Delsarte–Yudin and Cohn–Woo three-point bounds for 18 axes on ℝP¹¹ with the Coulomb repulsion 1/r

N = 18 undirected axes in ℝ¹² act as classical particles. Two at an angle θ have the distance r = sin θ. The energy E sums 1/r over all 153 pairs, and E₀ is its minimum.

Bounds are rounded outwards (lower ones down, upper ones up). The percentages that pairs and triples leave or close come from the printed bounds.

With t = cos²θ, a pair has f(t) = 1/(1 − t)^(1/2). The zonal polynomials of ℝP¹¹ are P₁ = (12t − 1)/11, P₂ = (224t² − 84t + 3)/143, P₃ = (384t³ − 288t² + 48t − 1)/143, P₄ = (12672t⁴ − 14784t³ + 5040t² − 504t + 7)/2431, … By the addition theorem, each structure factor S_k = 1 + (1/9) Σ_pairs P_k(t) is a sum of squares. For h = Σ c_k P_k,
E = 162 c₀ − 9 h(1) + Σ_pairs (f − h) + 9 Σ_(k≥1) c_k S_k,
so E₀ ≥ 162 c₀ − 9 h(1) if h ≤ f and c₁, c₂, … ≥ 0.

Where should h touch f? The uniform moments are ⟨t^j⟩ = 1/12, 1/56, … If S₁ to S_m vanished, a particle's 17 partners would have Σ t^j = 18⟨t^j⟩ − 1 = 1/2, −19/28, … up to j = m. Rule m, the Gauss or Radau quadrature for these sums, puts w partners at each root t of a polynomial. As f's derivatives are nonnegative, its Hermite interpolant there is an h ≤ f. Each has c_k ≥ 0, and proves E₀ ≥ 9 Σ w f. The last column is the rule's own 1 + Σ w P_(m+1)(t), which no real configuration can make negative. All entries are calculated from the unrounded t and w.
m | polynomial | t (w) | f(t) | lower bound | S_(m+1)
1 | 34t − 1 | 1/34 (17) | 1.015 | 155.30088 | 1.1
At m = 2, the rule has a root outside (0, 1). Rule 1 has S₃ = 1.0, S₄ = 0.97, S₅ = 1.0, S₆ = 0.99, S₇ = 1.0, and nothing negative up to k = 12, so by duality those degrees add nothing.

The tangent at t = 0.03 is, to 7 decimals,
h = 1.0153462 + 0.5233743(t − 0.03)
= 0.9996449 + 0.5233743t
= 1.0432595 + 0.4797598 P₁.
Here f − h = (t − 0.03)² f⁽²⁾(ξ)/2 ≥ 0, h(1) = 1.523019 and E₀ ≥ 155.3008.

Rule 1 needs equiangular axes with Σ_z (x·z)(z·y) = (3/2) x·y. Among the 16 triangles on a pair, positive minus negative products of cosines would number (−1/2)/√t = −2.9155, so 6.5423 would be positive, which isn't an integer. About one particle, each of its partners would see others at azimuthal cosines 0.146 (×6.542), −0.207 (×9.458), so (from the unrounded values) their structure factors on S¹⁰ would start 0, 0, 1.22, 1.08, 0.95, 1.03.

For three distinct particles x, y, z let u = x·y, v = x·z, p = y·z − uv and q = (1 − u²)(1 − v²). The zonal polynomials of the azimuths about x become Q₀ = 1, Q₁ = p, Q₂ = (11p² − q)/10, Q₃ = (13p³ − 3pq)/10, Q₄ = (65p⁴ − 26p²q + q²)/40, Q₅ = (17p⁵ − 10p³q + pq²)/8, … Averaged over triples, for i, j of the parity of k, M_k[i, j] = 16⟨u^i v^j Q_k⟩ + ⟨u^(i+j) (1 − u²)^k⟩ is positive semidefinite, by the same addition theorem, and the Gram determinant requires q ≥ p². A semidefinite program adds this up to total degree D, and interval arithmetic verifies its bound (D = 20 lost precision and is left out).
D | moments | nearest shells t (w) with w > 0.06, uncertified | lower bound | seconds
8 | 14 | 0.03 (17) | no gain | 0.3
12 | 33 | 0.03 (17) | no gain | 0.8
16 | 63 | 0.03 (17) | no gain | 2.3

The best of 1000 numerical descents has, numerically, 2 kinds of site (16 + 2). Its pairs lie at t = 0 (×1), 0.016 (×48), 0.030 (×32), 0.036 (×64), 0.060 (×8), where f = 1.000, 1.008, 1.015, 1.018, 1.031 (at the unrounded t). Its verified energy gives 155.30088 ≤ E₀ ≤ 155.30898. Random positions average 160.831, so the correlation energy (the amount that the upper bound saves) is 5.522. Pairs alone leave 0.15% of the correlation energy. Triples close 0% of that at D = 8, 0% at D = 12 and 0% at D = 16, leaving 0.15%.